Contact forces on a line: energy bounds for AAABC with masses 1 : 1 : 1

Particles on a continuous line, at zero total momentum, have H = Σpᵢ²/2mᵢ − Σgᵢⱼ δ(xᵢ − xⱼ), with ħ = 1, masses m_A = 1, m_B = 1 and m_C = 1, and couplings g_AA = −1, g_AB = 4, g_AC = 2 and g_BC = 4. Like particles are bosons. Bound the bottom E of the spectrum of AAABC, and test its stability.

Bounds given as decimals are rounded outwards (lower ones down, upper ones up), and decimal values of ε down. Percentages come from the printed numbers.

Pairs. If the kinetic energy is shared out as Σaᵢⱼpᵢⱼ², with pᵢⱼ conjugate to xᵢ − xⱼ, each attractive pair contributes at least −g²/4a. With μ the reduced mass, the naive a = 1/(8μ) drops the pairs' overall motion, and Hall and Post's a = (mᵢ + mⱼ)/(2μΣm) does not. Their optimized version also mixes spectators' momenta into each pᵢⱼ (particles are numbered alphabetically). Percentages are gaps to the best upper bound, relative to its size.
The attractive pairs AB, AC and BC get a = (1/4, 1/4, 1/4) and E ≥ 3 × (−16) + 3 × (−4) − 16 = −76 (226%), or a = (2/5, 2/5, 2/5) and E ≥ 3 × (−10) + 3 × (−5/2) − 10 = −95/2 (104%). With p₁₄ = (p₁ − p₄)/2 − (19/84)(p₂ + p₃) − (5/28)p₅, p₁₅ = (p₁ − p₅)/2 − (6/49)(p₂ + p₃) − (4/49)p₄ and p₄₅ = (p₄ − p₅)/2 + (7/68)(p₁ + p₂ + p₃), the shares can be a = (0.6788, 0.3620, 0.5994), rounded down, and E ≥ −32.64 (40%).

Orderings. Cut space into the orderings of the particles, and split each contact's g into shares y and y′ for the two orderings that meet there. In one ordering, give the particles numbers u that step up by y from left to right. Completing the squares |∂ᵢΨ + 2mᵢuᵢΨ|², with Σmu shifted to 0, absorbs those shares and leaves the energy ε = −2[Σmu² − (Σmu)²/Σm], so E ≥ min ε. One choice is y = g/2. Another is Barta's, 2mᵢuᵢ = −∂ᵢ ln ψ for ψ = exp(−Σκᵢⱼ|xᵢ − xⱼ|) with κ = μg, and then ε is ψ's local energy. Mirror images are counted together.
Here κ = −1/2 (AA), 2 (AB), 1 (AC) and 2 (BC).
ordering | ε for y = g/2 | 2mu from ψ | its ε
AAABC | −20 | −2, −3, −4, 4, 5 | −35
AAACB | −52/5 | −2, −3, −4, 1, 8 | −47
AABAC | −188/5 | −2, −3, 0, 0, 5 | −19
AABCA | −188/5 | −2, −3, 0, 3, 2 | −13
AACAB | −20 | −2, −3, −1, −2, 8 | −41
AACBA | −172/5 | −2, −3, −1, 4, 2 | −17
ABAAC | −133/5 | −2, −4, 1, 0, 5 | −23
ABACA | −232/5 | −2, −4, 1, 3, 2 | −17
ACAAB | −67/5 | −2, −3, −1, −2, 8 | −41
BAAAC | −28/5 | −8, 2, 1, 0, 5 | −47
Halving is limited by ABACA, where u = (0, 2, 4, 5, 6) and E ≥ −2[81 − 17²/5] = −232/5 (99%). Barta's choice is limited by AAACB, and gives E ≥ −47 (101%).

Best shares. Maximizing min ε, with y + y′ ≥ g at each contact, is a convex problem, whose solution is rounded here. The last column compares its multipliers with the orderings' probabilities in the best one-term trial state, each rounded so that they add up to 1.
ordering | y | ε | probability
AAABC | −0.5, −0.5, 2.85, 1.33 | −24.59 | 0.096 / 0.075
AAACB | −0.5, −0.5, 1.78, 2.67 | −24.55 | 0.082 / 0.054
AABAC | −0.5, 1.5, 1.15, 1.7 | −24.49 | 0.102 / 0.106
AABCA | −0.5, 1.8, 1.77, 0.3 | −24.48 | 0.136 / 0.180
AACAB | −0.5, 0.86, 0.22, 3.34 | −24.57 | 0.093 / 0.068
AACBA | −0.5, 1.06, 2.23, 0.66 | −24.63 | 0.130 / 0.160
ABAAC | 0.28, 2.5, −0.5, 1.88 | −24.53 | 0.090 / 0.093
ABACA | 0.45, 2.2, 0.94, 0.12 | −24.50 | 0.125 / 0.157
ACAAB | 0.06, 1.14, −0.5, 3.55 | −24.57 | 0.086 / 0.067
BAAAC | 3.72, −0.5, −0.5, 1.94 | −24.62 | 0.060 / 0.040
So E ≥ −24.63, and with six decimals in y, E ≥ −24.55 (5.2%, 0.1 s).

Upper bounds. The state exp(−Σ c × gap between neighbours) is continuous if each rate c depends only on the two groups that the gap separates, and an ordering then has weight Π1/c, as does its mirror image.
Barta's ψ has c = 2 (A|AABC), 8 (B|AAAC), 5 (C|AAAB), 5 (AA|ABC), 6 (AB|AAC), 5 (AC|AAB) and 9 (BC|AAA), and the weighted mean of its ε gives E ≤ −21.56. Rates (2.9, 6.8, 4.9, 5.7, 6.5, 5.8, 8.2) give −23.12, and a sum of six such terms gives −23.33 (2.1 s).

Result. The same method bounds the fragments, whose energies are the break-up thresholds. For the whole cluster, −24.55 ≤ E ≤ −23.33. The thresholds obey E(AABC) ≥ −18.42, E(ABC) + E(AA) ≥ −11.50, E(AAAB) ≥ −10.92 and E(AAB) + E(AC) ≥ −8.70, and the rest are no lower than the last, so AAABC is stable by at least 4.9.